Choosing operators to bound an observable: 7 electrons in 6 orbitals of the methyleneamidogen radical with its C–H4 bond stretched to 1.55 Å

The methyleneamidogen radical (CH₂N, SMILES C=[N]), with its C–H4 bond stretched from 1.10 to 1.55 Å. Bond lengths in Å: C–H3 1.10. We keep 7 electrons in 6 delocalized ROHF/cc-pVDZ orbitals of the doublet, named by their main parts, and freeze the other 8. Filled in the mean field: 1 = σ(C–H3) + σ(C–H4), 2 = sp(N), 3 = σ(C–H4). Half filled: 4 = p(N) − s(H4). Empty: 5 = σ*(C–H4), 6 = σ*(C–H3).

Let a_p and b_p remove an up and a down electron from orbital p, and E_pq = a_p†a_q + b_p†b_q. Then H = Σ h_pq E_pq + ½ Σ (pq|rs) (E_pq E_rs − δ_qr E_ps) is defined by these rounded integrals, with h_pq = h_qp and (pq|rs) = (qp|rs) = (rs|pq). Any others are set to zero. That can drop small repulsion integrals, apart from their mean field, which we add to h. With that and the rounding, this H is only a model of the active space. Energies are in millihartree.
h11 = −3015, h22 = −2999, h33 = −2653, h44 = −2726, h55 = −2213, h66 = −2094, h12 = 24, h13 = 73, h14 = −19, h15 = −137, h16 = −196, h23 = 4, h24 = 21, h25 = −46, h26 = −53, h34 = −271, h35 = −264, h36 = 120, h45 = 128, h46 = −95, h56 = 70
(11|11) = 617, (11|22) = 287, (11|33) = 415, (11|44) = 319, (11|55) = 432, (11|66) = 573, (22|22) = 723, (22|33) = 278, (22|44) = 558, (22|55) = 270, (22|66) = 306, (33|33) = 477, (33|44) = 336, (33|55) = 479, (33|66) = 401, (44|44) = 573, (44|55) = 324, (44|66) = 340, (55|55) = 523, (55|66) = 409, (66|66) = 602
(12|12) = 37, (13|13) = 66, (14|14) = 21, (15|15) = 56, (16|16) = 101, (24|24) = 73, (26|26) = 16, (34|34) = 57, (35|35) = 115, (36|36) = 45, (45|45) = 48, (46|46) = 33, (56|56) = 45
(11|12) = 72, (11|13) = −54, (11|14) = 49, (11|15) = 42, (11|16) = 43, (11|23) = −25, (11|35) = 102, (11|36) = −17, (11|46) = −30, (11|56) = 54, (22|12) = −92, (22|13) = −25, (22|14) = −16, (22|16) = 20, (22|23) = 32, (22|25) = 31, (22|26) = 15, (22|34) = 102, (22|35) = 24, (22|45) = −95, (22|46) = 89, (22|56) = −37, (33|12) = 21, (33|13) = 46, (33|15) = 36, (33|16) = 45, (33|26) = 19, (33|34) = −32, (33|35) = 19, (33|36) = −39, (33|45) = 35, (33|56) = −31, (44|12) = −55, (44|13) = −15, (44|14) = −21, (44|16) = 24, (44|23) = 15, (44|25) = 15, (44|34) = 93, (44|36) = −16, (44|45) = −75, (44|46) = 73, (44|56) = −41, (55|12) = 27, (55|13) = 56, (55|15) = 50, (55|16) = 55, (55|26) = 20, (55|34) = −44, (55|36) = −30, (55|45) = 48, (55|56) = −25, (66|12) = 59, (66|13) = −69, (66|14) = 46, (66|15) = 20, (66|16) = 21, (66|23) = −27, (66|35) = 109, (66|36) = −26, (66|45) = −20, (66|46) = −32, (66|56) = 44
(12|14) = 17, (12|34) = −25, (12|35) = 17, (12|45) = 17, (12|46) = −27, (12|56) = 24, (13|14) = −22, (13|15) = 27, (13|16) = 15, (13|34) = −23, (13|35) = −24, (13|45) = 27, (13|56) = −26, (14|24) = −15, (14|35) = 21, (14|56) = 22, (15|16) = 43, (15|26) = 17, (15|35) = 42, (15|36) = −24, (16|26) = 23, (16|36) = −48, (16|46) = 19, (16|56) = −24, (23|24) = 16, (24|25) = −22, (24|26) = 23, (26|36) = −15, (34|35) = 31, (34|45) = −45, (34|46) = 30, (35|36) = −31, (35|45) = −36, (35|56) = 18, (36|56) = 27, (45|46) = −23, (46|56) = −18

E₀ is the lowest energy of this finite-basis H for 7 electrons with total spin 1/2. ⟨H⟩ is linear in the moments γ_pq = ⟨E_pq⟩ and Γ(pq|rs) = ⟨E_pq E_rs⟩ − δ_qr γ_ps, the spin-free one- and two-electron reduced density matrices (RDMs). As H is real, we can take the state to be real, with γ_pq = γ_qp and Γ(pq|rs) = Γ(rs|pq) = Γ(qp|sr). Minimizing ⟨H⟩ over all values of the moments that meet a chosen set of necessary conditions is a semidefinite program, and gives a lower bound (the variational 2-RDM method, or bootstrap).

Our operators are the excitations E_pq, the triplet excitations M_pq = √6 b_p†a_q, the singlet pairs S_pq = b_q a_p + b_p a_q, the triplet pairs T_pq = √6 a_q a_p, the hole pairs S† and T†, and c_p = √2 a_p and c†. The square roots only clear fractions. Averaging a state over all directions of its spin leaves γ and Γ unchanged, so we always do so, for trial states too. Then γ and Γ determine the averages of our operators' products. Normal ordering gives
⟨E_pq†E_rs⟩ = δ_pr γ_qs + Γ(qp|rs)
⟨M_pq†M_rs⟩ = 3δ_pr γ_qs − Γ(qp|rs) − 2Γ(qs|rp)
⟨S_pq†S_rs⟩ = Γ(pr|qs) + Γ(ps|qr)
⟨T_pq†T_rs⟩ = Γ(pr|qs) − Γ(ps|qr)
For holes, add 2δ_pq w_rs + 2δ_rs w_pq − δ_ps w_rq − δ_rq w_ps to each Γ(pq|rs), where w = δ − γ.

The N-representability conditions that we impose are:
- Sum rules, two for the number of electrons and one for the total spin: Σ γ_pp = 7, Σ_r Γ(pq|rr) = 6γ_pq and Σ Γ(pq|qp) = −12.
- Box bounds: 0 ≤ γ_pp ≤ 2, 0 ≤ Γ(pp|qq) ≤ 4, and any other γ is within ±1 and Γ within ±2.
- ⟨A†A⟩ ≥ 0 for each single operator A above.
- The square O†O has ⟨O†O⟩ ≥ 0 for every real combination O of the operators in a chosen basis, so that their moment matrix ⟨A†B⟩ is positive semidefinite. It has a block for each type of operator, and the constant 1 counts as type E. Complete blocks give the P (S, T), Q (S†, T†) and G (E, M) conditions.

This H is small enough to diagonalize, so we do that first. To make a trial state, we take the main kets of the exact lowest state, and optimize and round their amplitudes. This trial state, which we don't normalize, gives an upper bound. In its kets, pq creates the singlet pair a_p†b_q† + a_q†b_p†, pp creates a_p†b_p†, and a lone p creates a_p†.
ψ = 200|11 22 33 4⟩ + 25|11 22 34 5⟩ − 25|11 22 55 4⟩ + 11|11 22 35 4⟩ − 11|11 22 44 3⟩ + 10|11 22 33 5⟩ − 10|22 33 66 4⟩ + 9|11 22 44 5⟩ − 8|11 22 55 3⟩ + 8|13 22 55 4⟩ − 7|22 33 55 4⟩ + 6|11 22 56 4⟩ − 6|13 22 66 4⟩ + 5|11 22 46 3⟩ − 5|11 22 66 4⟩ − 5|22 33 56 4⟩ − 4|11 22 34 6⟩ − 4|11 33 44 5⟩ + 4|22 35 44 1⟩ − 3|11 22 33 6⟩ + 3|11 33 44 6⟩ + 3|12 33 66 4⟩ + 3|15 22 36 4⟩ + 3|22 33 66 1⟩ − 2|11 23 66 4⟩ − 2|11 33 66 4⟩ + 2|14 22 33 5⟩ − 2|15 26 33 4⟩ + 2|22 55 66 4⟩ + |16 22 35 4⟩ − |22 34 66 5⟩
Its energy is U ≈ −12304.522, and its correlation energy, counted from its first ket, is 51. The orbitals hold 1.98, 2.00, 1.93, 1.00, 0.07 and 0.02 electrons. By the gap we mean U minus the lower bound, and by a gain or loss a rise or fall of the lower bound. We also solve with complete blocks beforehand, and use that bound and E₀ to judge our progress and decide when to stop.

We want to bound X = −0.25Γ(33|55) − 0.5Γ(35|53) in the lowest state with this number and spin. It is the correlation of the spins in orbitals 3 and 5, ⟨s_3·s_5⟩, and is 0.005 in ψ. That lowest state has ⟨H⟩ ≤ U, so we add that to the conditions, and find the least and the greatest X that they allow. We start from the 84 operators that come nearest to annihilating ψ, add 12 by a greedy search for the energy's bound, and drop 20 that add little to it. That gives this basis:
Block E: all but the constant, E11, E22, E24, E32, E34, E41, E42, E52, E54, E61, E62, E63, E64 and E65
Block M: M11, M12, M13, M14, M15, M22, M23, M33, M34, M36, M46, M56, M66
Block S: S15, S16, S26, S35, S36, S44, S45, S46, S55, S56, S66
Block S†: all but S36†
Block T†: all but T35†, T36†, T45†, T46† and T56†

We first find the interval that complete blocks allow, so that we can stop if ours gets nearly as narrow. At each step we look for single operators or groups of up to three that would rule out the solution at either end, and shortlist them by cheap estimates that use ψ. We try each candidate by solving for both ends again, and keep the one that narrows the interval most per operator. Those that we show or work through are picked afterwards: the winner, the best for each end and for the energy, and a sample that favours the better ones. We give each with the lowest eigenvalue that its block would have at each end's solution, and with what it would gain for the energy's own lower bound. The ends are rounded outwards, and their rises and falls follow from the rounded ends. Choices are made before rounding, and ties or very near ties are broken arbitrarily. Gains, losses and computed bounds follow from the rounded gaps, so a very small gain or loss shows as zero. Moments, matrix entries, weights and other diagnostics are each rounded from unrounded values, so they can disagree in the last digits, or show as zero when small. Numbers are computed in floating point unless they are called proved. Proved bounds are also rounded outwards, and the proof rounds U up. By the minimizer we mean the optimal moments, taken near their analytic centre if they aren't unique.

Step 1. Now −0.190 ≤ X ≤ 0.102, and the gap is 56.8. We try 26 candidates, and show 7.
The solution with the least X has Γ(25|52) = −0.282 (−0.07 in ψ; coefficient 0 in ⟨H⟩), Γ(16|25) = 0.41 (0.02 in ψ; coefficient 0 in ⟨H⟩), γ11 = 1.90, γ55 = 0.299, Γ(16|45) = 0.17, Γ(16|61) = −0.03, Γ(25|54) = −0.02 and Γ(45|54) = −0.20. For O = E25 + 0.3 E45 − 0.2 E61,
⟨O†O⟩ = [γ55 + Γ(25|52)] + 0.09[γ55 + Γ(45|54)] + 0.04[γ11 + Γ(16|61)] + 0.6Γ(25|54) − 0.4Γ(16|25) − 0.12Γ(16|45) = 0.017 + 0.009 + 0.075 − 0.012 − 0.164 − 0.020 = −0.095, against 0.077 in ψ.
add | eigenvalue at the least X | at the greatest | rise of the least X | fall of the greatest | gain for the energy
E61 | −0.17 | −0.17 | 0.029 | 0.012 | 9.7
E63 | −0.084 | −0.11 | 0.019 | 0.012 | 5.2
M35, M43, M55 | −0.56 | −0.054 | 0.038 | 0.001 | 2.2
M45 | −0.20 | −0.051 | 0.009 | 0.001 | 0.0
S13, S14, S34 | −0.21 | −0.32 | 0.024 | 0.010 | 3.3
S25 | −0.28 | −0.063 | 0.005 | 0.000 | 0.2
S33 | −0.17 | −0.18 | 0.016 | 0.005 | 4.2
We keep E61, which moves an electron from σ(C–H3) + σ(C–H4) to σ*(C–H3).

Step 2. Now −0.161 ≤ X ≤ 0.090, and the gap is 47.1. We try 28 candidates, and show 11.
The solution with the least X has Γ(15|51) = −0.23 (−0.06 in ψ; coefficient 56 in ⟨H⟩, counting every term with this moment) and Γ(15|22) = 0.08 (−0.02 in ψ; coefficient 0 in ⟨H⟩). For A = E15, B = E22, C = E33 and D = E45,
⟨A†A⟩ = γ55 + Γ(15|51) = 0.051
⟨A†B⟩ = Γ(15|22) = 0.083, ⟨B†B⟩ = γ22 + Γ(22|22) = 3.653
⟨A†C⟩ = Γ(15|33) = −0.066, ⟨B†C⟩ = Γ(22|33) = 3.394, ⟨C†C⟩ = γ33 + Γ(33|33) = 3.45
⟨A†D⟩ = Γ(15|54) = 0.028, ⟨B†D⟩ = Γ(22|45) = 0.274, ⟨C†D⟩ = Γ(33|45) = 0.122, ⟨D†D⟩ = γ55 + Γ(45|54) = 0.09
So O = A − 0.7B + 0.64C + 0.6D has ⟨O†O⟩ = −0.058, against 0.073 in ψ.
add | at the least | at the greatest | rise | fall | energy
E11 | −0.067 | −0.083 | 0.011 | 0.007 | 3.9
E11, E24, E65 | −0.17 | −0.20 | 0.029 | 0.015 | 7.8
E22 | −0.082 | −0.059 | 0.008 | 0.002 | 1.7
E63 | −0.070 | −0.10 | 0.017 | 0.012 | 5.5
E34 | −0.14 | −0.14 | 0.023 | 0.006 | 3.1
E65 | −0.16 | −0.12 | 0.015 | 0.006 | 2.8
M26 | −0.025 | −0.14 | 0.000 | 0.001 | 0.2
M35 | −0.26 | −0.0035 | 0.011 | 0.000 | 0.3
S34 | −0.20 | −0.19 | 0.012 | 0.003 | 1.1
T35†, T45† | −0.36 | −0.20 | 0.027 | 0.005 | 1.4
T46† | −0.022 | −0.087 | 0.000 | 0.003 | 0.5
We keep E63, which moves an electron from σ(C–H4) to σ*(C–H3).

Step 3. Now −0.144 ≤ X ≤ 0.078, and the gap is 41.6. We try 28 candidates, and show 9.
The solution with the greatest X has γ55 = 0.37 (0.07 in ψ) and Γ(11|33) = 3.16 (3.83 in ψ). For A = T13†, B = T15† and C = T45†,
⟨A†A⟩ = 6 − 3γ11 − 3γ33 + Γ(11|33) − Γ(13|31) = 0.03
⟨A†B⟩ = −3γ35 + Γ(11|35) − Γ(13|51) = −0.027, ⟨B†B⟩ = 6 − 3γ11 − 3γ55 + Γ(11|55) − Γ(15|51) = 0.07
⟨A†C⟩ = Γ(14|35) − Γ(15|34) = −0.25, ⟨B†C⟩ = −3γ14 + Γ(14|55) − Γ(15|54) = −0.33, ⟨C†C⟩ = 6 − 3γ44 − 3γ55 + Γ(44|55) − Γ(45|54) = 1.90
So O = A + 0.9B + 0.3C has ⟨O†O⟩ = −0.12, against 0.25 in ψ.
add | at the least | at the greatest | rise | fall | energy
E11 | −0.062 | −0.073 | 0.011 | 0.007 | 3.6
E34 | −0.11 | −0.13 | 0.019 | 0.006 | 2.7
E64 | −0.038 | −0.024 | 0.006 | 0.001 | 1.1
M26, M55 | −0.34 | −0.11 | 0.013 | 0.001 | 0.2
M44 | −0.0029 | −0.095 | 0.000 | 0.001 | 0.3
M55 | −0.21 | −0.012 | 0.012 | 0.000 | 0.0
S11 | −0.054 | −0.063 | 0.008 | 0.003 | 2.0
T35†, T45† | −0.29 | −0.21 | 0.023 | 0.006 | 1.3
T45† | −0.046 | −0.12 | 0.003 | 0.003 | 0.6
We keep E34, which moves an electron from p(N) − s(H4) to σ(C–H4).

Step 4. Now −0.125 ≤ X ≤ 0.072, and the gap is 38.9. We try 27 candidates, and show 9.
The solution with the least X has Γ(44|66) = 0.11 (0.02 in ψ) and γ34 = 0.25 (0.08 in ψ; coefficient −542 in ⟨H⟩). For A = E44, B = E11, C = E66 and D = E43,
⟨A†A⟩ = γ44 + Γ(44|44) = 1.121
⟨A†B⟩ = Γ(11|44) = 2.022, ⟨B†B⟩ = γ11 + Γ(11|11) = 3.81
⟨A†C⟩ = Γ(44|66) = 0.111, ⟨B†C⟩ = Γ(11|66) = 0.030, ⟨C†C⟩ = γ66 + Γ(66|66) = 0.13
⟨A†D⟩ = γ34 + Γ(34|44) = 0.48, ⟨B†D⟩ = Γ(11|34) = 0.48, ⟨C†D⟩ = Γ(34|66) = 0.02, ⟨D†D⟩ = γ33 + Γ(34|43) = 0.99
So O = A − 0.5B − 0.5C − 0.2D has ⟨O†O⟩ = −0.064, against 0.032 in ψ.
add | at the least | at the greatest | rise | fall | energy
1 | −0.025 | −0.027 | 0.010 | 0.005 | 2.4
E11 | −0.084 | −0.075 | 0.019 | 0.008 | 5.1
E54 | −0.031 | −0.093 | 0.005 | 0.006 | 1.6
E65 | −0.14 | −0.084 | 0.015 | 0.005 | 1.9
M55 | −0.22 | −0.0052 | 0.015 | 0.000 | 0.1
S13 | −0.049 | −0.040 | 0.003 | 0.001 | 0.4
S25 | −0.17 | −0.074 | 0.001 | 0.000 | 0.2
S34 | −0.11 | −0.18 | 0.005 | 0.004 | 0.9
T16, T26, T36 | 0.0041 | −0.054 | 0.000 | 0.002 | 0.4
We keep E11, which counts the electrons in σ(C–H3) + σ(C–H4).

Step 5. Now −0.106 ≤ X ≤ 0.064, and the gap is 33.8. We try 27 candidates, and show 11.
The solution with the least X has Γ(22|22) = 1.864 (2.00 in ψ), Γ(11|56) = −0.076 (−0.03 in ψ; coefficient 108 in ⟨H⟩), Γ(56|65) = −0.032 (0.003 in ψ; coefficient 45 in ⟨H⟩), γ11 = 1.945, γ22 = 1.929, γ66 = 0.059, Γ(11|11) = 1.923, Γ(11|22) = 3.800 and Γ(22|56) = −0.022. For O = E56 + 0.7 E11 − 0.7 E22,
⟨O†O⟩ = [γ66 + Γ(56|65)] + 0.49[γ11 + Γ(11|11)] + 0.49[γ22 + Γ(22|22)] + 1.4Γ(11|56) − 1.4Γ(22|56) − 0.98Γ(11|22) = 0.0270 + 1.8953 + 1.8586 − 0.1064 + 0.0308 − 3.7240 = −0.0187, against 0.024 in ψ.
add | at the least | at the greatest | rise | fall | energy
E22 | −0.051 | −0.053 | 0.015 | 0.006 | 3.5
E52 | −0.0068 | −0.026 | 0.001 | 0.002 | 0.5
E54 | −0.033 | −0.087 | 0.005 | 0.007 | 2.8
E65 | −0.089 | −0.051 | 0.015 | 0.005 | 3.0
M35 | −0.091 | −0.0017 | 0.003 | 0.000 | 0.1
M44 | −0.0033 | −0.048 | 0.001 | 0.001 | 0.3
M55 | −0.17 | −0.0079 | 0.013 | 0.001 | 0.0
M63 | −0.00057 | −0.043 | 0.000 | 0.001 | 0.0
S14 | −0.039 | −0.075 | 0.003 | 0.001 | 0.5
T15, T16, T46 | 0.013 | −0.033 | 0.000 | 0.001 | 0.0
T35† | −0.10 | −0.029 | 0.009 | 0.001 | 0.0
We keep E22, which counts the electrons in sp(N).

Step 6. Now −0.0910 ≤ X ≤ 0.0577, and the gap is 30.3. We try 30 candidates, and show 10.
The solution with the least X has Γ(36|56) = −0.072 (0.00 in ψ; coefficient 54 in ⟨H⟩), Γ(14|56) = −0.061 (0.00 in ψ; coefficient 44 in ⟨H⟩), γ44 = 1.01, γ55 = 0.16, γ66 = 0.052, Γ(14|41) = −0.99, Γ(14|63) = −0.009, Γ(36|63) = −0.030 and Γ(56|65) = −0.03. For O = E36 + 0.9 E14 + 0.8 E65,
⟨O†O⟩ = [γ66 + Γ(36|63)] + 0.81[γ44 + Γ(14|41)] + 0.64[γ55 + Γ(56|65)] + 1.8Γ(14|63) + 1.6Γ(36|56) + 1.44Γ(14|56) = 0.022 + 0.016 + 0.083 − 0.016 − 0.115 − 0.088 = −0.098, against 0.059 in ψ.
add | at the least | at the greatest | rise | fall | energy
E54 | −0.026 | −0.087 | 0.0040 | 0.0053 | 2.4
E65 | −0.070 | −0.044 | 0.0151 | 0.0041 | 2.8
M21 | −0.019 | −0.027 | 0.0005 | 0.0010 | 0.6
M31 | −0.018 | −0.010 | 0.0010 | 0.0006 | 0.7
M35 | −0.068 | −0.0013 | 0.0026 | 0.0000 | 0.1
M51 | −0.00057 | −0.017 | 0.0001 | 0.0005 | 0.1
M63 | −0.0014 | −0.047 | 0.0000 | 0.0006 | 0.1
S34 | −0.083 | −0.17 | 0.0037 | 0.0025 | 1.5
T35, T36, T56 | −0.010 | 0.026 | 0.0001 | 0.0000 | 0.0
T35† | −0.072 | −0.013 | 0.0044 | 0.0002 | 0.0
We keep E65, which moves an electron from σ*(C–H4) to σ*(C–H3).

Step 7. Now −0.0759 ≤ X ≤ 0.0536, and the gap is 27.52. We try 28 candidates, and show 8.
The solution with the least X has Γ(23|36) = 0.04 (0.00 in ψ; coefficient 0 in ⟨H⟩) and Γ(34|63) = 0.08 (0.02 in ψ; coefficient 0 in ⟨H⟩). For A = M26, B = M33 and C = M46,
⟨A†A⟩ = 3γ66 − 2Γ(22|66) − Γ(26|62) = 0.039
⟨A†B⟩ = −2Γ(23|36) − Γ(26|33) = −0.089, ⟨B†B⟩ = 3γ33 − 3Γ(33|33) = 0.13
⟨A†C⟩ = −2Γ(24|66) − Γ(26|64) = −0.030, ⟨B†C⟩ = −Γ(33|46) − 2Γ(34|63) = −0.02, ⟨C†C⟩ = 3γ66 − 2Γ(44|66) − Γ(46|64) = 0.04
So O = A + 0.6B + 0.6C has ⟨O†O⟩ = −0.057, against 0.048 in ψ.
add | at the least | at the greatest | rise | fall | energy
E54 | −0.025 | −0.082 | 0.0039 | 0.0063 | 2.96
M26 | −0.054 | −0.015 | 0.0000 | 0.0002 | 0.00
M26, M45 | −0.057 | −0.10 | 0.0001 | 0.0007 | 0.16
M44 | −0.0031 | −0.044 | 0.0001 | 0.0010 | 0.19
S33 | −0.12 | −0.044 | 0.0067 | 0.0013 | 0.93
S33, S34 | −0.19 | −0.23 | 0.0123 | 0.0064 | 3.65
S34 | −0.087 | −0.19 | 0.0033 | 0.0034 | 1.59
T45† | −0.0095 | −0.055 | 0.0000 | 0.0010 | 0.03
We keep E54, which moves an electron from p(N) − s(H4) to σ*(C–H4).

Step 8. Now −0.0720 ≤ X ≤ 0.0473, and the gap is 24.56. We try 30 candidates, and show 11.
The solution with the least X has Γ(16|46) = −0.08 (−0.01 in ψ; coefficient 38 in ⟨H⟩) and Γ(16|16) = −0.17 (−0.10 in ψ; coefficient 101 in ⟨H⟩). For A = E16, B = E61, C = E64 and D = E63,
⟨A†A⟩ = γ66 + Γ(16|61) = 0.0225
⟨A†B⟩ = Γ(16|16) = −0.167, ⟨B†B⟩ = γ11 + Γ(16|61) = 1.94
⟨A†C⟩ = Γ(16|46) = −0.083, ⟨B†C⟩ = γ14 + Γ(16|64) = 0.00, ⟨C†C⟩ = γ44 + Γ(46|64) = 0.98
⟨A†D⟩ = Γ(16|36) = 0.098, ⟨B†D⟩ = γ13 + Γ(16|63) = −0.02, ⟨C†D⟩ = γ34 + Γ(36|64) = 0.14, ⟨D†D⟩ = γ33 + Γ(36|63) = 1.87
So O = A + 0.1B + 0.1C − 0.06D has ⟨O†O⟩ = −0.0048, against 0.016 in ψ.
add | at the least | at the greatest | rise | fall | energy
E41 | −0.0019 | −0.045 | 0.0003 | 0.0042 | 1.25
E62 | −0.014 | −0.014 | 0.0050 | 0.0025 | 2.04
E64 | −0.020 | −0.042 | 0.0039 | 0.0044 | 1.94
M35, M53 | −0.13 | −0.012 | 0.0086 | 0.0005 | 0.13
M43 | −0.012 | −0.017 | 0.0004 | 0.0006 | 0.15
M53 | −0.0062 | −0.012 | 0.0003 | 0.0003 | 0.07
M55 | −0.10 | −0.0068 | 0.0059 | 0.0002 | 0.03
M63 | −0.00038 | −0.032 | 0.0000 | 0.0004 | 0.04
S11, S33 | −0.14 | −0.076 | 0.0089 | 0.0018 | 1.09
S33 | −0.12 | −0.049 | 0.0067 | 0.0011 | 0.62
S34 | −0.056 | −0.019 | 0.0020 | 0.0003 | 0.13
We keep E64, which moves an electron from p(N) − s(H4) to σ*(C–H3).

Step 9. Now −0.0681 ≤ X ≤ 0.0429, and the gap is 22.62. We try 29 candidates, and show 9.
The solution with the least X has Γ(35|35) = −0.34 (−0.24 in ψ; coefficient 115 in ⟨H⟩), Γ(55|55) = 0.006 (0.041 in ψ) and Γ(33|33) = 1.85. For O = S55 + 0.2 S33,
⟨O†O⟩ = 2Γ(55|55) + 0.08Γ(33|33) + 0.8Γ(35|35) = 0.012 + 0.148 − 0.272 = −0.112, against 0.045 in ψ.
add | at the least | at the greatest | rise | fall | energy
E41 | −0.0017 | −0.041 | 0.0003 | 0.0038 | 1.08
E62 | −0.013 | −0.012 | 0.0049 | 0.0023 | 1.89
M26 | −0.084 | −0.033 | 0.0003 | 0.0001 | 0.08
M35, M44, M63 | −0.025 | −0.078 | 0.0009 | 0.0022 | 0.12
M35, M53 | −0.13 | −0.013 | 0.0085 | 0.0004 | 0.11
M44 | −0.0026 | −0.022 | 0.0001 | 0.0005 | 0.01
M53, M61, M63 | −0.011 | −0.065 | 0.0005 | 0.0014 | 0.22
M64 | −0.0029 | −0.0081 | 0.0001 | 0.0005 | 0.10
S33 | −0.12 | −0.064 | 0.0073 | 0.0009 | 0.50
We keep S33, which takes a singlet pair from σ(C–H4).

Step 10. Now −0.0608 ≤ X ≤ 0.0420, and the gap is 22.12. We try 28 candidates, and show 8.
The solution with the least X has Γ(35|53) = 0.072 (−0.03 in ψ; coefficient 115 in ⟨H⟩), γ33 = 1.885 (1.93 in ψ), γ55 = 0.124, Γ(33|33) = 1.832, Γ(33|55) = 0.099 and Γ(55|55) = 0.047. For O = M33 + 0.9 M55,
⟨O†O⟩ = [3γ33 − 3Γ(33|33)] + 0.81[3γ55 − 3Γ(55|55)] − 1.8[Γ(33|55) + 2Γ(35|53)] = 0.159 + 0.187 − 0.437 = −0.091, against 0.22 in ψ.
add | at the least | at the greatest | rise | fall | energy
E41 | −0.0030 | −0.042 | 0.0003 | 0.0041 | 1.09
E62 | −0.013 | −0.011 | 0.0046 | 0.0023 | 1.83
M21 | −0.023 | −0.019 | 0.0008 | 0.0008 | 0.44
M55 | −0.079 | −0.0041 | 0.0043 | 0.0002 | 0.02
M63 | 0 | −0.018 | 0.0000 | 0.0004 | 0.05
S11 | −0.037 | −0.036 | 0.0024 | 0.0009 | 0.48
S13 | −0.044 | −0.015 | 0.0028 | 0.0003 | 0.21
S34 | −0.068 | −0.024 | 0.0027 | 0.0004 | 0.32
We keep E62, which moves an electron from sp(N) to σ*(C–H3).

Step 11. Now −0.0562 ≤ X ≤ 0.0397, and the gap is 20.29. We try 29 candidates, and show 7.
The solution with the least X has Γ(35|53) = 0.070 (−0.03 in ψ; coefficient 115 in ⟨H⟩), γ33 = 1.890 (1.93 in ψ), γ55 = 0.115, Γ(33|33) = 1.841, Γ(33|55) = 0.085 and Γ(55|55) = 0.048. For O = M33 + 0.9 M55,
⟨O†O⟩ = [3γ33 − 3Γ(33|33)] + 0.81[3γ55 − 3Γ(55|55)] − 1.8[Γ(33|55) + 2Γ(35|53)] = 0.147 + 0.163 − 0.405 = −0.095, against 0.22 in ψ.
add | at the least | at the greatest | rise | fall | energy
E41 | −0.0023 | −0.039 | 0.0002 | 0.0039 | 0.97
M31 | −0.018 | −0.010 | 0.0007 | 0.0006 | 1.02
M55 | −0.078 | −0.0045 | 0.0041 | 0.0001 | 0.01
S11 | −0.040 | −0.037 | 0.0026 | 0.0008 | 0.59
S13 | −0.045 | −0.018 | 0.0028 | 0.0002 | 0.20
S13, S14 | −0.052 | −0.052 | 0.0033 | 0.0011 | 0.48
S34 | −0.065 | −0.023 | 0.0025 | 0.0004 | 0.33
We keep M55, which flips the spin in σ*(C–H4).

Step 12. Now −0.0521 ≤ X ≤ 0.0396, and the gap is 20.28. We try 27 candidates, and show 7.
The solution with the least X has Γ(16|16) = −0.19 (−0.10 in ψ; coefficient 101 in ⟨H⟩), Γ(35|35) = −0.264 (−0.235 in ψ; coefficient 115 in ⟨H⟩), Γ(15|15) = −0.122 (−0.07 in ψ; coefficient 56 in ⟨H⟩), Γ(11|11) = 1.95, Γ(13|13) = 0.02, Γ(33|33) = 1.83, Γ(36|36) = −0.087, Γ(55|55) = 0.040, Γ(56|56) = 0.007 and Γ(66|66) = 0.027. For O = S55 + 0.7 S66 + 0.2 S33 + 0.1 S11,
⟨O†O⟩ = 2Γ(55|55) + 0.98Γ(66|66) + 0.08Γ(33|33) + 0.02Γ(11|11) + 2.8Γ(56|56) + 0.8Γ(35|35) + 0.4Γ(15|15) + 0.56Γ(36|36) + 0.28Γ(16|16) + 0.08Γ(13|13) = 0.292 (diagonal) − 0.341 (cross terms) = −0.049, against 0.029 in ψ.
add | at the least | at the greatest | rise | fall | energy
E41 | −0.0025 | −0.038 | 0.0003 | 0.0039 | 1.00
M31 | −0.014 | −0.0090 | 0.0007 | 0.0006 | 1.02
M35, M44 | −0.019 | −0.068 | 0.0007 | 0.0016 | 0.10
M53, M61, M63 | −0.013 | −0.045 | 0.0007 | 0.0011 | 0.27
M54 | −0.016 | −0.036 | 0.0007 | 0.0005 | 0.11
S11 | −0.042 | −0.038 | 0.0028 | 0.0010 | 0.62
T35†, T45† | −0.047 | −0.068 | 0.0026 | 0.0013 | 0.09
We keep E41, which moves an electron from σ(C–H3) + σ(C–H4) to p(N) − s(H4).

Step 13. Now −0.0518 ≤ X ≤ 0.0357, and the gap is 19.28. We try 27 candidates, and show 8.
The solution with the least X has Γ(35|35) = −0.264 (−0.235 in ψ; coefficient 115 in ⟨H⟩), Γ(15|15) = −0.121 (−0.07 in ψ; coefficient 56 in ⟨H⟩), Γ(11|11) = 1.95, Γ(13|13) = 0.02, Γ(33|33) = 1.83 and Γ(55|55) = 0.0402. For O = S55 + 0.14 S33 + 0.06 S11,
⟨O†O⟩ = 2Γ(55|55) + 0.0392Γ(33|33) + 0.0072Γ(11|11) + 0.56Γ(35|35) + 0.24Γ(15|15) + 0.0336Γ(13|13) = 0.0804 + 0.0717 + 0.0140 − 0.1478 − 0.0290 + 0.0007 = −0.0100, against 0.023 in ψ.
add | at the least | at the greatest | rise | fall | energy
M21 | −0.014 | −0.0093 | 0.0003 | 0.0003 | 0.12
M31 | −0.013 | −0.0090 | 0.0007 | 0.0006 | 0.99
M63 | −0.00024 | −0.018 | 0.0000 | 0.0003 | 0.04
M64 | −0.0036 | −0.0079 | 0.0002 | 0.0005 | 0.10
S11 | −0.041 | −0.034 | 0.0027 | 0.0008 | 0.62
S34 | −0.070 | −0.014 | 0.0027 | 0.0002 | 0.39
S36† | −0.022 | −0.015 | 0.0008 | 0.0004 | 0.17
T35†, T45† | −0.045 | −0.026 | 0.0025 | 0.0003 | 0.11
We keep S11, which takes a singlet pair from σ(C–H3) + σ(C–H4).

Step 14. Now −0.0491 ≤ X ≤ 0.0349, and the gap is 18.66. We try 28 candidates, and show 7.
The solution with the least X has Γ(15|35) = −0.13 (−0.08 in ψ; coefficient 84 in ⟨H⟩) and Γ(56|56) = 0.018 (0.005 in ψ; coefficient 45 in ⟨H⟩). For A = S55, B = S66, C = S13 and D = S33,
⟨A†A⟩ = 2Γ(55|55) = 0.090
⟨A†B⟩ = 2Γ(56|56) = 0.035, ⟨B†B⟩ = 2Γ(66|66) = 0.05
⟨A†C⟩ = 2Γ(15|35) = −0.25, ⟨B†C⟩ = 2Γ(16|36) = 0.18, ⟨C†C⟩ = Γ(11|33) + Γ(13|31) = 1.88
⟨A†D⟩ = 2Γ(35|35) = −0.53, ⟨B†D⟩ = 2Γ(36|36) = −0.16, ⟨C†D⟩ = 2Γ(13|33) = 0.02, ⟨D†D⟩ = 2Γ(33|33) = 3.66
So O = A − 0.6B + 0.2C + 0.1D has ⟨O†O⟩ = −0.051, against 0.023 in ψ.
add | at the least | at the greatest | rise | fall | energy
E52 | −0.0015 | −0.0034 | 0.0003 | 0.0004 | 0.13
M31 | −0.011 | −0.0069 | 0.0007 | 0.0005 | 0.88
M35, M44, M53 | −0.048 | −0.040 | 0.0029 | 0.0010 | 0.28
M35, M44, M63 | −0.016 | −0.051 | 0.0006 | 0.0012 | 0.09
S13 | −0.048 | −0.034 | 0.0034 | 0.0008 | 0.44
S23 | −0.0055 | −0.0026 | 0.0004 | 0.0001 | 0.07
S34 | −0.074 | −0.014 | 0.0031 | 0.0002 | 0.32
We keep S13, which takes a singlet pair from σ(C–H3) + σ(C–H4) and σ(C–H4).

Step 15. Now −0.0457 ≤ X ≤ 0.0341, and the gap is 18.22. We try 29 candidates, and show 9.
The solution with the greatest X has γ33 = 1.80 (1.93 in ψ) and γ11 = 1.972 (1.983 in ψ). For A = M11, B = M23 and C = M31,
⟨A†A⟩ = 3γ11 − 3Γ(11|11) = 0.0107
⟨A†B⟩ = −Γ(11|23) − 2Γ(12|31) = 0.0064, ⟨B†B⟩ = 3γ33 − 2Γ(22|33) − Γ(23|32) = 0.0195
⟨A†C⟩ = −3Γ(11|13) = 0.0689, ⟨B†C⟩ = −3Γ(13|23) = −0.008, ⟨C†C⟩ = 3γ11 − 2Γ(11|33) − Γ(13|31) = 0.542
So O = A − 0.4B − 0.13C has ⟨O†O⟩ = −0.00089, against 0.015 in ψ.
add | at the least | at the greatest | rise | fall | energy
E42 | −0.0072 | −0.0085 | 0.0007 | 0.0004 | 0.28
M26, M45 | −0.026 | −0.049 | 0.0001 | 0.0003 | 0.04
M31 | −0.0066 | −0.0073 | 0.0004 | 0.0005 | 0.84
M64 | −0.0029 | −0.011 | 0.0002 | 0.0007 | 0.12
S14 | −0.016 | −0.015 | 0.0011 | 0.0006 | 0.42
S34 | −0.079 | −0.018 | 0.0035 | 0.0003 | 0.48
S36† | −0.022 | −0.016 | 0.0007 | 0.0005 | 0.29
T35† | −0.019 | −0.0076 | 0.0003 | 0.0002 | 0.02
T36† | −0.0067 | −0.010 | 0.0000 | 0.0003 | 0.16
We keep S34, which takes a singlet pair from σ(C–H4) and p(N) − s(H4).

Step 16. Now −0.0422 ≤ X ≤ 0.0338, and the gap is 17.74. We try 29 candidates, and show 8.
The solution with the greatest X has γ11 = 1.972 (1.983 in ψ) and Γ(11|13) = −0.024 (−0.011 in ψ; coefficient −108 in ⟨H⟩). For A = M11, B = M66, C = M12 and D = M31,
⟨A†A⟩ = 3γ11 − 3Γ(11|11) = 0.0113
⟨A†B⟩ = −Γ(11|66) − 2Γ(16|61) = −0.0040, ⟨B†B⟩ = 3γ66 − 3Γ(66|66) = 0.009
⟨A†C⟩ = 3γ12 − 3Γ(11|12) = −0.0102, ⟨B†C⟩ = −Γ(12|66) − 2Γ(16|62) = −0.004, ⟨C†C⟩ = 3γ22 − 2Γ(11|22) − Γ(12|21) = 0.073
⟨A†D⟩ = −3Γ(11|13) = 0.072, ⟨B†D⟩ = −Γ(13|66) − 2Γ(16|63) = 0.010, ⟨C†D⟩ = −3Γ(12|13) = 0.011, ⟨D†D⟩ = 3γ11 − 2Γ(11|33) − Γ(13|31) = 0.54
So O = A + 0.5B + 0.2C − 0.15D has ⟨O†O⟩ = −0.0040, against 0.021 in ψ.
add | at the least | at the greatest | rise | fall | energy
M31 | −0.0066 | −0.0080 | 0.0004 | 0.0006 | 0.88
M35, M44 | −0.014 | −0.045 | 0.0005 | 0.0009 | 0.05
M35, M44, M63 | −0.015 | −0.054 | 0.0005 | 0.0012 | 0.06
M43 | −0.028 | −0.0063 | 0.0019 | 0.0002 | 0.12
M44 | −0.00027 | −0.017 | 0.0000 | 0.0003 | 0.03
M64 | −0.0025 | −0.010 | 0.0002 | 0.0007 | 0.10
S25 | −0.0069 | −0.017 | 0.0002 | 0.0001 | 0.04
T35†, T45† | −0.049 | −0.027 | 0.0030 | 0.0004 | 0.14
We keep M43, which moves an electron from σ(C–H4) to p(N) − s(H4) and flips its spin.

Step 17. Now −0.0403 ≤ X ≤ 0.0336, and the gap is 17.62. We try 28 candidates, and show 9.
add | at the least | at the greatest | rise | fall | energy
M21 | −0.011 | −0.0060 | 0.0004 | 0.0002 | 0.13
M24 | −0.015 | −0.0010 | 0.0001 | 0.0000 | 0.04
M31 | −0.0069 | −0.0077 | 0.0004 | 0.0005 | 0.86
M35, M53, M63 | −0.018 | −0.021 | 0.0005 | 0.0006 | 0.21
M44 | −0.000021 | −0.013 | 0.0000 | 0.0002 | 0.04
M64 | −0.0022 | −0.010 | 0.0002 | 0.0006 | 0.11
S14 | −0.018 | −0.016 | 0.0011 | 0.0005 | 0.41
S25 | −0.0068 | −0.016 | 0.0002 | 0.0001 | 0.03
T45† | −0.00014 | −0.027 | 0.0000 | 0.0002 | 0.00
We keep S14, which takes a singlet pair from σ(C–H3) + σ(C–H4) and p(N) − s(H4).

Step 18. Now −0.0392 ≤ X ≤ 0.0331, and the gap is 17.21. We try 28 candidates, and show 10.
add | at the least | at the greatest | rise | fall | energy
E42 | −0.0072 | −0.0092 | 0.0006 | 0.0004 | 0.26
M31 | −0.0065 | −0.0088 | 0.0005 | 0.0006 | 0.86
M35 | −0.0037 | −0.0019 | 0.0002 | 0.0001 | 0.03
M35, M44 | −0.0069 | −0.042 | 0.0003 | 0.0009 | 0.06
M44 | −0.000024 | −0.015 | 0.0000 | 0.0004 | 0.05
M54 | −0.012 | −0.0071 | 0.0009 | 0.0002 | 0.11
M64 | −0.0021 | −0.011 | 0.0003 | 0.0007 | 0.10
S22 | −0.0033 | −0.0041 | 0.0003 | 0.0002 | 0.13
S23 | −0.0062 | −0.0035 | 0.0006 | 0.0002 | 0.23
S36† | −0.015 | −0.014 | 0.0009 | 0.0005 | 0.41
We keep S36†, which puts a singlet pair into σ(C–H4) and σ*(C–H3).

Step 19. Now −0.0383 ≤ X ≤ 0.0326, and the gap is 16.80. We try 25 candidates, and show 10.
add | at the least | at the greatest | rise | fall | energy
M16 | −0.0084 | −0.00084 | 0.0004 | 0.0000 | 0.02
M21 | −0.012 | −0.0070 | 0.0005 | 0.0003 | 0.16
M25 | −0.013 | −0.011 | 0.0001 | 0.0002 | 0.02
M26, M45 | −0.0090 | −0.054 | 0.0003 | 0.0007 | 0.07
M31 | −0.0072 | −0.0074 | 0.0006 | 0.0005 | 0.74
M35, M44 | −0.0058 | −0.045 | 0.0002 | 0.0010 | 0.05
M45 | −0.0054 | −0.028 | 0.0002 | 0.0007 | 0.06
M54 | −0.012 | −0.0054 | 0.0008 | 0.0002 | 0.12
M65 | −0.0031 | −0.0063 | 0.0002 | 0.0004 | 0.48
S12, S23 | −0.012 | −0.0065 | 0.0015 | 0.0005 | 0.58
We keep M31, which moves an electron from σ(C–H3) + σ(C–H4) to σ(C–H4) and flips its spin.

Step 20. Now −0.0377 ≤ X ≤ 0.0321, and the gap is 16.06. We try 25 candidates, and show 10.
add | at the least | at the greatest | rise | fall | energy
E42 | −0.0072 | −0.0071 | 0.0005 | 0.0005 | 0.27
M35, M44, M53 | −0.029 | −0.049 | 0.0010 | 0.0012 | 0.26
M44 | −0.00010 | −0.017 | 0.0000 | 0.0004 | 0.03
M45 | −0.0050 | −0.030 | 0.0002 | 0.0007 | 0.04
M54 | −0.011 | −0.0049 | 0.0007 | 0.0002 | 0.09
M64 | −0.0017 | −0.010 | 0.0002 | 0.0006 | 0.08
M65 | −0.0019 | −0.0053 | 0.0001 | 0.0004 | 0.35
S12 | −0.0058 | −0.0029 | 0.0006 | 0.0002 | 0.17
S22 | −0.0033 | −0.0040 | 0.0003 | 0.0002 | 0.12
T34, T45, T46 | 0.033 | −0.032 | 0.0000 | 0.0005 | 0.00
We keep E42, which moves an electron from sp(N) to p(N) − s(H4).

Step 21. Now −0.0372 ≤ X ≤ 0.0316, and the gap is 15.79. We try 26 candidates, and show 9.
add | at the least | at the greatest | rise | fall | energy
E24 | −0.0065 | −0.011 | 0.0003 | 0.0002 | 0.09
E52 | −0.0012 | −0.0025 | 0.0002 | 0.0002 | 0.06
M35, M44, M53 | −0.028 | −0.049 | 0.0010 | 0.0011 | 0.26
M45 | −0.0050 | −0.029 | 0.0002 | 0.0006 | 0.04
S12, S23 | −0.011 | −0.0061 | 0.0014 | 0.0004 | 0.44
M54 | −0.012 | −0.0054 | 0.0008 | 0.0001 | 0.08
M64 | −0.0017 | −0.0092 | 0.0002 | 0.0006 | 0.08
M65 | −0.0022 | −0.0052 | 0.0001 | 0.0003 | 0.34
S12 | −0.0058 | −0.0028 | 0.0007 | 0.0001 | 0.17
We keep S12 and S23.

Step 22. Now −0.0358 ≤ X ≤ 0.0312, and the gap is 15.35. We try 27 candidates, and show 10.
add | at the least | at the greatest | rise | fall | energy
E24 | −0.0046 | −0.011 | 0.0002 | 0.0003 | 0.07
M45 | −0.0056 | −0.030 | 0.0003 | 0.0007 | 0.04
M16, M45 | −0.019 | −0.039 | 0.0009 | 0.0011 | 0.09
M26, M44, M45 | −0.0095 | −0.054 | 0.0003 | 0.0012 | 0.09
M35, M53, M63 | −0.015 | −0.020 | 0.0005 | 0.0005 | 0.19
M44 | −0.000073 | −0.015 | 0.0000 | 0.0004 | 0.03
M54 | −0.011 | −0.0058 | 0.0007 | 0.0002 | 0.09
M65 | −0.0032 | −0.0058 | 0.0002 | 0.0004 | 0.40
S22 | −0.0030 | −0.0033 | 0.0003 | 0.0002 | 0.12
S25 | −0.0035 | −0.0062 | 0.0002 | 0.0001 | 0.06
We keep M45, which moves an electron from σ*(C–H4) to p(N) − s(H4) and flips its spin.

Step 23. Now −0.0355 ≤ X ≤ 0.0305, and the gap is 15.31. We try 26 candidates, and show 7.
add | at the least | at the greatest | rise | fall | energy
M16, M26, M44 | −0.018 | −0.036 | 0.0006 | 0.0009 | 0.12
M16, M54 | −0.023 | −0.013 | 0.0015 | 0.0004 | 0.15
M44 | −0.00015 | −0.019 | 0.0000 | 0.0005 | 0.04
M53 | −0.0013 | −0.0046 | 0.0001 | 0.0001 | 0.00
M54 | −0.013 | −0.0024 | 0.0008 | 0.0001 | 0.09
M65 | −0.0040 | −0.0091 | 0.0002 | 0.0007 | 0.43
T35† | −0.024 | −0.0035 | 0.0004 | 0.0001 | 0.05
We keep M16 and M54.

We have added 25 operators. We stop here to keep the program small. A greedy search for the energy's bound, in which we allow larger groups, would have added the constant, E11, E34, E41, E54, E61, E62, E63, E64, E65, M31, M35, M43, M44, M51, M53, M54, M63, M65, S11, S13, S14, S33, S34 and S36† instead.
basis | least X | greatest X | energy's gap
chosen for X | −0.034 | 0.031 | 15.16
chosen for the energy | −0.033 | 0.030 | 12.77
complete | −0.024 | 0.025 | 9.99

For a proof, we bound H + fX from below with our basis, where 1/|f| is about the multiplier of the energy condition at each end. The certificates, rounded to rational numbers and verified in exact arithmetic, prove that in every state with this number and spin:
⟨H⟩ + 530X ≥ −12322.6, so ⟨H⟩ ≤ −12304.5 gives X ≥ −0.035.
⟨H⟩ − 800X ≥ −12328.6, so ⟨H⟩ ≤ −12304.5 gives X ≤ 0.031.
So we have proved −0.035 ≤ X ≤ 0.031 in the lowest state of this H with this number and spin. The exact state from our earlier diagonalization has X ≈ 0.005.